Choosing N-representability conditions beyond P, Q and G: 8 electrons in 6 orbitals of OF⁺ at 1.80 Å

OF⁺, with its nuclei 1.80 Å apart along z. We keep 8 electrons in 6 localized ROHF/cc-pVTZ orbitals of the triplet, and freeze the other 8. Filled in the mean field: 1 = s(O), 2 = px(F), 3 = σ(O–F). Half filled: 4 = px(O), 5 = py(O). Empty: 6 = σ*(O–F).

H = Σ h_pq E_pq + ½ Σ (pq|rs)(E_pq E_rs − δ_qr E_ps), where E_pq = a_p†a_q + b_p†b_q, and a and b annihilate up and down electrons. Our bounds are for this finite model, defined by these rounded integrals, with h_pq = h_qp, (pq|rs) = (qp|rs) = (rs|pq) and all others zero. All energies are in millihartree.
h11 = −5697, h22 = −4147, h33 = −5051, h44 = −5224, h55 = −5225, h66 = −4481, h13 = −255, h16 = −117, h24 = −59, h36 = −433
(11|11) = 849, (11|22) = 270, (11|33) = 619, (11|44) = 824, (11|55) = 824, (11|66) = 449, (22|22) = 957, (22|33) = 476, (22|44) = 286, (22|55) = 284, (22|66) = 699, (33|33) = 659, (33|44) = 626, (33|55) = 626, (33|66) = 580, (44|44) = 891, (44|55) = 800, (44|66) = 457, (55|55) = 891, (55|66) = 457, (66|66) = 697
(13|13) = 91, (14|14) = 164, (15|15) = 164, (16|16) = 50, (23|23) = 15, (24|24) = 4, (26|26) = 35, (34|34) = 32, (35|35) = 32, (36|36) = 230, (45|45) = 46, (46|46) = 17, (56|56) = 17
(11|13) = −37, (11|16) = −34, (11|24) = 24, (11|36) = 229, (22|13) = 26, (22|16) = 43, (22|24) = −41, (22|36) = −240, (33|13) = 55, (33|16) = 39, (33|24) = 6, (33|36) = 81, (44|13) = 13, (44|16) = 4, (44|24) = 27, (44|36) = 220, (55|13) = 13, (55|16) = 4, (55|24) = 23, (55|36) = 220, (66|13) = 30, (66|16) = 38, (66|24) = −17, (66|36) = −113
(12|14) = 7, (12|23) = −1, (12|26) = 2, (12|34) = 2, (12|46) = 1, (13|16) = 66, (13|24) = 2, (13|36) = 6, (14|23) = 6, (14|26) = −1, (14|34) = 20, (14|46) = 14, (15|35) = 20, (15|56) = 14, (16|24) = −1, (16|36) = −11, (23|26) = −22, (23|34) = 4, (23|46) = 3, (24|36) = 24, (25|45) = 2, (26|34) = 1, (26|46) = −2, (34|46) = 22, (35|56) = 22

How cheaply can we bound the energy E of the lowest triplet to within 15? The variational 2-RDM (two-electron reduced density matrix) lower bound, or bootstrap, is a semidefinite program. Its unknowns are the one- and two-body moments (expectation values), and it minimizes ⟨H⟩ under conditions that the true state meets. The moments that it finds, the minimizer, need not be those of any state. They can be taken real, and averaged over spin rotations and the changes of orbitals' signs that leave H unchanged. For an open shell, averaging over rotations makes the program smaller but the bound weaker. We start with the sum rules ⟨N⟩ = 8, ⟨E_pq N⟩ = 8⟨E_pq⟩ and ⟨S²⟩ = 2, and with ⟨O†O⟩ ≥ 0 for every O that removes two electrons (the P condition), adds two (Q) or moves one (G). At each step we try further conditions, going on to larger ones, up to a limit, if none gains much. We shortlist them by their results, and from that list keep the cheapest that meets the target, or else the cheapest that gains at least half as much as the best.

For orbital 1, say, n1 = E11, m1 = 2 − n1, q1 = n1 − 1, S1 is its spin, and z1, s1 and d1 project on zero, single and double occupation. A configuration lists the number of electrons in each orbital. The upper bound comes from a truncated configuration-interaction (CI) trial state, here CI in the configurations 222110, 221111 and 220112, at −25316.72. Its main configurations, with their weights rounded down, are 222110 81.6%, 221111 9.5%, 220112 8.7%. We build several such states with the help of full CI, which is affordable here, and pick one with a small error. Full CI also guides the search, by showing how much is left to gain. Numbers are computed in floating point unless they are called proved. Proved bounds are rounded outwards. Unproved energies and gains can be off by 1 in their last digit, as we round them so that they add up. Working uses the printed numbers, an expectation value given without working uses the unrounded moments, and a 0 may be a small number rounded.

Step 1. P, Q and G give −25363.66, which leaves a gap of 46.94. We show a few of the moments, rounded, in units of 10⁻³. We mostly pick ones that differ a lot from the trial state's, or that a test below depends on.
moment | meaning | trial state | minimizer
m2 | holes in px(F) | 0 | 404
z2 | px(F) empty | 0 | 4
m2q4 | holes in px(F) times excess electrons in px(O) | 0 | 158
m2q5 | holes in px(F) times excess electrons in py(O) | 0 | −45
m3q5 | holes in σ(O–F) times excess electrons in py(O) | 0 | 69
S2·S5 | spin correlation of px(F) and py(O) | 0 | −141
E63 | an electron from σ(O–F) to σ*(O–F) | −122 | −205
Against the trial state, the minimizer changes the terms of H that move no electrons by +71.5. Among the others, it saves most on moving an electron from σ(O–F) to σ*(O–F) (−92.7).

Erdahl's T1 condition is ⟨O†O + OO†⟩ ≥ 0 for any sum O of products of three annihilators. The three-body terms cancel. T2 is like T1, but for products of a creator followed by two annihilators. The negative eigenvalues of the whole T1 matrix, over spin orbitals, add up to −490 in those units, with most weight on products of the orbitals 356 (15%), 244 (13%), 256 (10%) and 266 (7%). Those of T2 add up to −2219, led by 3†36 (9%), 3†34 (6%), 3†23 (5%) and 3†35 (5%).

To find the numbered tests, we scan thousands of simple inequalities at the minimizer, and pick a few that it breaks, favouring short ones with a large estimated gain.

(1) X = m2 − q4, or 3 less the electrons in px(F) and px(O), takes integer values, so X² ≥ X.
⟨X⟩ = ⟨m2 − q4⟩ = 404 − 91 = 313
⟨X²⟩ = ⟨1 + m2 + 2 z2 − s4 − 2 m2q4⟩ = 1000 + 404 + 2(4) − 902 − 2(158) = 194
⟨½X(X − 1)⟩ = ½(194) − ½(313) = −59.5, which is impossible. The trial state gives 0.

(2) An orbital that is empty or doubly occupied acts as a spin ½ (Anderson's pseudospin), which adding a pair flips. W = ¼[(n2 − 1)(n5 − 1) + (E25² + E52²)] is a product of the pseudospins of px(F) and py(O). It is ¼ or −¾ if neither is singly occupied, and otherwise 0. So W ≤ ¼(1 − s5).
⟨¼(1 − s5) − W⟩ = ⟨¼ − ¼ q5 − ¼ s5 + ¼ m2q5 − ½ E52²⟩ = 250 − ¼(31) − ¼(968) + ¼(−45) − ½(1) = −11.5, which is impossible. The trial state gives 0.

(3) An odd number of electrons in σ(O–F) and σ*(O–F) leaves a net spin. With Y = m3 − 2 q5 − n6 + 1 and T = S3 + S6, Y + 2Tz is odd, so its square is at least 1, and averaging over rotations gives 3Y² + 4T² ≥ 3.
⟨Y²⟩ = ⟨5 + 3 m3 − 4 q5 − n6 + 2 z3 − 4 s5 + 2 d6 − 4 m3q5 − 2 m3n6 + 4 q5n6⟩ = 5000 + 3(318) − 4(31) − 615 + 2(98) − 4(968) + 2(141) − 4(69) − 2(550) + 4(6) = 469
⟨T²⟩ = ⟨¾ s3 + ¾ s6 + 2 S3·S6⟩ = ¾(123) + ¾(333) + 2(−65) = 212
⟨3Y² + 4T² − 3⟩ = 3(469) + 4(212) − 3000 = −745, which is impossible. The trial state gives 606.

T2′ extends T2 by letting each of its two squares add its own single annihilators, on any of the same orbitals, to O. Braces limit O to some orbitals. Three sets in braces give the orbitals for each of O's three factors. Doublet or quartet limits O to that spin. We can ask that a few orbitals have a positive reduced density matrix, with only the electron numbers and spins that the other orbitals can complete. Its higher moments are new unknowns, shared with any other condition on those orbitals.
A condition's cost is its number of Lagrange multipliers: one for an equation or inequality, and r(r + 1)/2 for each spin block with r rows, which makes 2034 for P, Q and G. Its least eigenvalue is that of its matrix at the current minimizer, in the moments' units, with a row for each distinct product of operators. Its gain is the rise in the bound when we add it and solve again. A density matrix has a row for each allowed state. Higher moments are chosen to make the least eigenvalue as large as possible, even where kept conditions share them.
To search for good orbitals for a type of condition, we estimate the gains of many choices, solve with up to three of the most promising, and list the best. Other candidates may just take the orbitals of a numbered test. In all we solve with 18 conditions, and list 10.
condition | cost | least eigenvalue | gain
density matrix of {2,4} | 14 | −12 | 0.40
density matrix of {2,5} | 14 | −9.2 | 0.24
(1) for every choice of orbitals | 15 | – | 0.40
(2) for every choice of orbitals | 30 | – | 0.24
T2′ on {3}†{3}{2,4} | 58 | −33 | 0.41
density matrix of {3,5,6} | 77 | −4.3 | 5.16
T1 on {2,3,4,6} | 220 | −58 | 1.24
quartet T2 on {2,3,4,6} | 300 | −24 | 0.90
T1 on {2,4,5}{3,4,6}{3,4,6} | 328 | −38 | 1.57
T2 on {3,5,6}†{2,4}{3,6} | 378 | −63 | 2.98
We keep the density matrix of {3,5,6}, and the gap falls to 41.78.

Step 2.
moment | meaning | trial state | minimizer
m2 | holes in px(F) | 0 | 481
q4 | excess electrons in px(O) | 0 | 94
q4q5 | excess electrons in px(O) times excess electrons in py(O) | 0 | −27
S2·S5 | spin correlation of px(F) and py(O) | 0 | −207
E63 | an electron from σ(O–F) to σ*(O–F) | −122 | −226

The negative eigenvalues of T1 add up to −468, led by 256 (15%), 366 (11%), 244 (9%) and 266 (9%). Those of T2 add up to −1899, led by 3†36 (6%), 3†34 (5%), 5†26 (4%) and 4†26 (4%).

(4) X = q4 + q5, the electrons in px(O) and py(O) less 2, takes integer values, so X² ≥ X.
⟨X⟩ = ⟨q4 + q5⟩ = 94 + 47 = 141
⟨X²⟩ = ⟨2 − s4 − s5 + 2 q4q5⟩ = 2000 − 891 − 952 + 2(−27) = 103
⟨½X(X − 1)⟩ = ½(103) − ½(141) = −19, which is impossible. The trial state gives 0.

We solve with 22 conditions, and list 12. From a long list like this one we also drop some at random, but never the best of all.
condition | cost | least eigenvalue | gain
(4) alone | 1 | – | 0.48
(4) for every choice of orbitals | 15 | – | 0.53
T2 on {5}†{2,4}{1,3,6} | 99 | −59 | 1.25
T1 on {2,4}{2,3,6}{3,4,6} | 181 | −62 | 1.81
T2 on {3,5,6}†{2,4}{3,6} | 378 | −57 | 1.83
density matrix of {2,3,4,6} | 426 | −6.2 | 25.92
T1 on {3,6}{2,4,6}{1,2,3,4} | 480 | −61 | 2.38
quartet T2 on {2,3,4,6}†{2,4,5,6}{3,4,5,6} | 820 | −37 | 0.87
T1 on {1,2,3,4,6} | 875 | −66 | 2.47
T2 on {2,3,4,6}†{2,3,4}{2,3,4,6} | 2130 | −71 | 4.22
T2′ on {2,3,4,6}†{2,3,4}{2,4,6} | 2380 | −85 | 5.18
all of T1 | 2695 | −67 | 2.52
We keep the density matrix of {2,3,4,6}, and the gap falls to 15.86.

Step 3. The unit is now 10⁻⁴.
moment | meaning | trial state | minimizer
m2 | holes in px(F) | 0 | 760
s4 | px(O) singly occupied | 10000 | 9581
S2·S4 | spin correlation of px(F) and px(O) | 0 | 72
S2·S5 | spin correlation of px(F) and py(O) | 0 | 186
E63 | an electron from σ(O–F) to σ*(O–F) | −1219 | −1676

The negative eigenvalues of T1 add up to −92, led by 366 (33%), 266 (19%), 166 (13%) and 136 (6%). Those of T2 add up to −1140, led by 3†36 (31%), 6†36 (12%), 3†34 (5%) and 1†16 (4%).

(5) While px(F) holds one electron, the other orbitals have spin ½ or 3/2, to make 1 in all. Then S2·S = ½(S² + S2² − (S − S2)²) is 1 or −½. So S2·S ≤ s2.
⟨S2·S⟩ = ⟨¾ s2 + S1·S2 + S2·S3 + S2·S4 + S2·S5 + S2·S6⟩ = ¾(707) + (−8) + (−1) + 72 + 186 + 68 ≈ 847
⟨s2 − S2·S⟩ = 707 − 847 = −140, which is impossible. The trial state gives 0.

We solve with 8 conditions, and list 6.
condition | cost | least eigenvalue | gain
(5) alone | 1 | – | 0.07
(5) for every choice of orbitals | 6 | – | 0.07
T2 on {1,3,6}†{1,3}{2,4,5} | 837 | −12 | 0.22
quartet T2 on {1,3,4,5,6} | 1275 | −104 | 0.94
T2′ on {2,3,4,6}†{2,3,4}{2,4,6} | 2380 | 2.6 | 0.00
all of T1 | 2695 | −29 | 0.22
The last addition has cut the gain of T2′ on {2,3,4,6}†{2,3,4}{2,4,6} from 5.18 to 0.00. We keep quartet T2 on {1,3,4,5,6}, and the gap falls to 14.92.

These three additions cost 1778, and meet the target. Leaving out each addition in turn would lose 2.85, 26.67 and 0.94. For comparison, P, Q and G would leave 43.74 with all of T1 at a cost of 2695, or 30.42 with all of T2′ at a cost of 30201.

For the member of the multiplet with Sz = S, which S₊ annihilates, instead of the average over rotations, P, Q and G alone would cost 5772 and leave an energy gap of 29.63.

For the conditions that we kept, the Lagrange multipliers write H as a constant plus terms with nonnegative expectation values (a sum-of-squares certificate, too long to print). Rounding them and the trial state, checking in exact arithmetic and rounding the result outwards proves −25331.65 ≤ E ≤ −25316.72.
Evaluating the certificate in the trial state shows where the remaining gap is, rounded so as to add up: 0.40 in P, 3.77 in Q, 3.17 in G, 0.13 in the density matrix of {3,5,6}, 4.86 in the density matrix of {2,3,4,6} and 2.59 in quartet T2 on {1,3,4,5,6}. Full CI gives −25327.47, so 10.75 of the gap is the trial state's own error.